Moment hierarchy for the spin-1/2 Heisenberg model on a bond-depleted kagome lattice, J = (1, 1, 1, 1)

Spins 1/2 sit on an infinite kagome lattice with 2/9 of its bonds removed. Its 2D cell has nine sites (A1, A2, B, C1 to C4, D1, D2), and D2(−1,0) is D2 shifted by (−1,0) cells. Each cell's 14 bonds form four symmetry classes:
class 1, J₁ = 1: A1–D1, A1–D2, A2–D1, A2–D2(−1,0) (making chains)
class 2, J₂ = 1: B–C1, B–C2, B–C3, B–C4 (making four-arm stars)
class 3, J₃ = 1: A1–C1, A1–C4(1,−1), A2–C2(0,−1), A2–C3 (making three-site paths)
class 4, J₄ = 1: C1–C2, C3–C4 (making dimers)
H = Σ J Sᵢ·Sⱼ counts each bond once, with ħ = 1. Bound the ground-state energy per site, e.

Bounds and proved ranges are rounded outwards (lower ends down, upper ends up). Gaps and percentages come from the printed numbers.

Let c₁, c₂, c₃, c₄ be the means of ⟨S·S⟩ over each class. Then e = (4/9)c₁ + (4/9)c₂ + (4/9)c₃ + (2/9)c₄. Adding angular momenta shows 2c₁ + 2c₃ ≥ −3/2 on a four-arm star (A1, C1, D1, D2, C4(1,−1)) and 2c₂ + c₄ ≥ −3/4 on a triangle (B, C1, C2). Multiplying by 2/9 and 2/9 and summing gives e ≥ −0.5000.

Any state bounds e from above. These repeat a unit along the given cell vectors, perhaps with commuting or disjoint gates on top, so that interval arithmetic can evaluate them on the infinite lattice.
optimized unit | repeated by | e ≤
18 unentangled spins | (1,0) (1,−2) | −0.3055
18 spins with 28 commuting gates exp(−iθSᶻSᶻ), one a bond, in local axes | (1,0) (1,−2) | −0.4340
one 14-site and one 13-site cluster | (1,0) (1,−3) | −0.4242
one 14-site and one 13-site cluster joined by five 4-site gates | (1,0) (1,−3) | −0.4505

The matrix ⟨P†Q⟩ over any list of operators is positive semidefinite in every state. A ground state averaged over symmetries keeps its energy, so entries can be equated under translations and 4 point operations, and many vanish or coincide by spin symmetries and time reversal. Optimizing over the remaining entries, or moments, is a semidefinite program, whose dual certificate is verified in interval arithmetic. Lists are centred on A1, B, C1 and D1, with 1 included, and reach is the sum of an operator's sites' distances from the centre, in bonds. For example, with A1, D1, C1 as sites 0 to 2, the matrix's real part, summed over components, includes
P \ Q | S₀ | S₁ | S₂ | iS₀×S₁ | iS₀×S₂
S₀ | 3/4 | c₁ | c₃ | −c₁ | −c₃
S₁ | c₁ | 3/4 | ⟨S₁·S₂⟩ | c₁ | 0
S₂ | c₃ | ⟨S₁·S₂⟩ | 3/4 | 0 | c₃
iS₀×S₁ | −c₁ | c₁ | 0 | 3/8 − (1/2)c₁ | (1/2)⟨S₁·S₂⟩
iS₀×S₂ | −c₃ | 0 | c₃ | (1/2)⟨S₁·S₂⟩ | 3/8 − (1/2)c₃

rung | operators added (how many at each centre) | moments | e ≥ | relative gap to −0.4505 | uncertified c₁, c₂, c₃, c₄ | seconds
1 | Sᵢ to reach 1 (5+5+4+3) | 13 | −0.9167 | 103% | −0.750, −0.375, −0.750, −0.375 | <0.1
2 | Sᵢ to reach 4 (35+31+30+30) | 166 | −0.9167 | 103% | −0.750, −0.375, −0.750, −0.375 | <0.1
3 | Sᵢ·Sⱼ on bonds to reach 4 (12+10+11+8) | 214 | −0.6112 | 36% | −0.500, −0.280, −0.500, −0.191 | 0.1
4 | Sᵢ×Sⱼ on bonds to reach 6 (26+22+22+22) | 508 | −0.5092 | 13% | −0.376, −0.269, −0.394, −0.212 | 0.3
5 | rank-2 SᵢSⱼ on bonds to reach 4 (12+10+11+8) | 508 | −0.5092 | 13% | −0.376, −0.269, −0.394, −0.212 | 0.3
6 | products of spins two steps apart to reach 3 (36+36+33+21) | 1023 | −0.4877 | 8.3% | −0.368, −0.238, −0.361, −0.259 | 1
7 | three-spin products to reach 2 (24+24+12+4) | 1379 | −0.4789 | 6.3% | −0.371, −0.221, −0.352, −0.267 | 2
8 | Sᵢ×Sⱼ on bonds to reach 8 (44+38+37+38); products of spins two steps apart to reach 5 (102+78+84+78); three-spin products to reach 5 (56+56+64+52) | 4484 | −0.4731 | 5.0% | −0.370, −0.216, −0.347, −0.265 | 30
Rank 2 is the symmetric traceless part of the tensor product, and pairs two steps apart get all three products. Three-spin products live on connected triples, as Sᵢ(Sⱼ·Sₖ) and Sᵢ·(Sⱼ×Sₖ). The levels of a four-arm star require 2c₁ + 2c₃ ≥ −1.5, but rungs 1, 2, 3, 4 and 5 have −3.000, −3.000, −2.000, −1.540 and −1.540. Rung 6 has −1.458.

Starting from rung 7's −0.4789, each group of operators is either dropped or extended by one shell, and the extensions' gains were used to choose rung 8:
operators | e ≥ if dropped | next reach (how many) | moments | e ≥ if extended
Sᵢ | −0.4857 | 5 (53+51+47+48) | 1852 | −0.4787
Sᵢ·Sⱼ on bonds | −0.4789 | 5 (24+22+20+18) | 1548 | −0.4789
Sᵢ×Sⱼ on bonds | −0.4871 | 7 (40+34+35+36) | 1863 | −0.4781
rank-2 SᵢSⱼ on bonds | −0.4789 | 5 (24+22+20+18) | 1548 | −0.4789
products of spins two steps apart | −0.4825 | 4 (78+78+72+72) | 2243 | −0.4781
three-spin products | −0.4877 | 3 (48+40+36+28) | 1605 | −0.4765
Dropping three-spin products costs most, 0.0088 or 31% of that rung's gap. Of the extensions that were run, that of three-spin products gains most, 0.0024 or 8.5% of that rung's gap. Adding Sᵢ·Sⱼ on bonds gained 0.3055 at first, but none of that is lost by dropping them now.

Rung 8 raises the −0.5000 worked out above to −0.4731, with a separate certificate that isn't printed. So −0.4731 ≤ e ≤ −0.4505, which is 0.1450 to 0.1676 below the unentangled state's −0.3055. Diagonalizing 18 sites with periods (1,0) (1,−2) gives an uncertified −0.4662. Minimizing and maximizing a mean under rung 7 and e ≤ −0.4505 bounds it too.
symmetry-averaged mean | rung 8, uncertified | best trial state | proved range
c₁ | −0.370 | −0.357 | −0.447 to −0.222
c₂ | −0.216 | −0.211 | −0.336 to −0.024
c₃ | −0.347 | −0.332 | not run
c₄ | −0.265 | −0.226 | −0.635 to 0.101
S·S on A1–A2 (2 steps) | 0.159 | not run | −0.090 to 0.246
S·S on A1–B (2 steps) | 0.099 | not run | −0.151 to 0.218
S·S on A1–C3 (3 steps) | −0.149 | not run | −0.342 to 0.152
S·S on A1–C2(0,−1) (3 steps) | −0.157 | not run | not run
S·S on A1–C1(0,−1) (4 steps) | 0.082 | not run | not run

At other values of the spin S, rung 7 and a state with commuting gates, its repeating unit and angles chosen afresh for each row, give these bounds, beside the rung's uncertified means, all divided by S²:
S | e/S² ≥ | e/S² ≤ | relative gap | c₁ | c₂ | c₃ | c₄ | S·S on A1–A2
1 | −1.5916 | −1.4684 | 8.4% | −1.24 | −0.68 | −1.16 | −1.00 | 0.75
3/2 | −1.4614 | −1.3838 | 5.6% | −1.15 | −0.62 | −1.11 | −0.82 | 0.82
2 | −1.3984 | −1.3424 | 4.2% | −1.11 | −0.58 | −1.09 | −0.73 | 0.86
5/2 | −1.3614 | −1.3179 | 3.3% | −1.09 | −0.57 | −1.07 | −0.68 | 0.88
3 | −1.3372 | −1.3016 | 2.7% | −1.07 | −0.55 | −1.06 | −0.65 | 0.90